How low can the lattice energy of rigid-ion Ag₂WS₄ be, over all crystal structures?

Ions are modelled as classical hard spheres with central point charges: Ag⁺ of radius 1.15 Å, W⁶⁺ of radius 0.6 Å and S²⁻ of radius 1.85 Å. Two ions that don't overlap have the energy Z_i Z_j/r, with r in Å, so the unit is e²/(4πε₀ Å), about 14.4 eV. The radii only define a model, which needn't reproduce a real compound. Bound E₀, the infimum of the Ewald energy per formula unit over all periodic arrangements with the composition Ag₂WS₄, at any density and with any cell.

Bounds are rounded outwards (lower ones down, upper ones up), and the separate crystals' energies up. Gaps come from the printed bounds, as does the final percentage saved, which is rounded up.

Onsager spreads each charge over its ion's surface. By Newton's theorem no pair energy changes, and the total with the self-energies Z²/(2R) is a nonnegative field energy. So E₀ ≥ −(2/1.15 + 36/0.6 + 16/1.85)/2 ≈ −(1.7391 + 60 + 8.6486)/2 ≥ −35.2. Shells of like sign may overlap, since that only lowers their repulsion. So the cations' shells can grow by δ if the anions' shrink by δ. The best δ solves 2/(1.15 + δ)² + 36/(0.6 + δ)² = 16/(1.85 − δ)², and δ = 0.88 gives E₀ ≥ −(2/2.03 + 36/1.48 + 16/0.97)/2 ≈ −(0.9852 + 24.3243 + 16.4948)/2 ≥ −20.91.

The contact distances are Ag–Ag 2.3, Ag–W 1.75, Ag–S 3, W–W 1.2, W–S 2.45, S–S 3.7, and the radius ratios are 0.62 and 0.32. Each structure type (or its antitype) below has its free parameters tuned within a range and is shrunk until ions touch. Only the nearest shells are listed.
type | S around Ag | S around W | touching, to 0.5% | volume (Å³) | E, at most
K₂NiF₄ (c/a = 3.25) | 1 at 3.02, 4 at 3.72 | 6 at 2.61–2.62, 16 at 5.86 | S–S | 235 | −15.19
spinel | 6 at 3.01, 6 at 5.07 | 4 at 2.45, 12 at 4.87 | Ag–S, W–S | 205 | −14.86
The first is I4/mmm with a = 5.245 and c/a = 3.253, Ag at (0, 0, 0.33), W at (0, 0, 0), S at (0, 1/2, 0) and (0, 0, 0.153). Separate crystals, Ag₂S (fluorite type, −1.679) + WS₃ (ReO₃ type, −13.689), give −15.36, which is lower.
The K₂NiF₄ type lies 5.72 above the better smearing bound. No shells overlap in it, so all of that is field energy.

More generally, replace each pair energy by a smooth h_ij(r) that is no larger beyond contact. If the matrix of Fourier transforms ĥ_ij(k) is positive semidefinite, the sum of h over all pairs and self-pairs is a sum of squares over k, so E₀ ≥ −[2h_AgAg(0) + h_WW(0) + 4h_SS(0)]/2. A semidefinite program takes h_ij as a Gaussian-smoothed pair energy plus a polynomial in r² times a Gaussian, and interval arithmetic verifies it. Its dual is the relaxed optimum, a set of neighbour shells (uncertified, and counted only above 0.02 neighbours) that no crystal need have. Gaps are relative to the best lattice energy found.
method | S touching Ag | S touching W | h_AgAg(0), h_WW(0), h_SS(0) | lower bound | gap | seconds (per Gaussian width)
ionic radii | – | – | 0.870, 60.000, 2.162 | −35.2 | 129% | –
shifted radii | – | – | 0.493, 24.324, 4.124 | −20.91 | 36% | –
degree 3 | 1.21 | 7.87 | 0.379, 17.198, 4.216 | −17.41 | 13% | 0.6
degree 7 | 1.14 | 7.19 | 0.380, 17.315, 3.946 | −16.93 | 10% | 1.1
degree 15 | 1.15 | 7.11 | 0.381, 17.355, 3.917 | −16.90 | 10% | 1.7
degree 23 | 1.15 | 7.11 | 0.381, 17.356, 3.916 | −16.90 | 10% | 3.3
So −16.90 ≤ E₀ ≤ −15.36.

nearest shells | relaxed optimum | K₂NiF₄ type
Ag around Ag | 5.14 at 7.03, 6.92 at 10.71 | 4 at 4.60, 4 at 5.24
W around Ag | 1.25 at 5.23, 0.092 at 6.43 | 4 at 4.71, 1 at 5.63
S around Ag | 1.15 at 3.00, 3.9 at 5.63 | 1 at 3.02, 4 at 3.72
W around W | 8.05 at 4.70, 6.51 at 5.84 | 4 at 5.24, 4 at 7.42
S around W | 7.11 at 2.45, 29.3 at 5.08 | 6 at 2.61–2.62, 16 at 5.86
S around S | 12.3 at 3.70, 13.2 at 5.64 | 6 at 3.70–3.71, 2 at 4.97
Without the hard cores between like charges, the bound falls to −18.75, and the optimum has S–S pairs at 2.59.

So forming Ag₂WS₄ from the separate crystals above can save at most 11% of their lattice energy.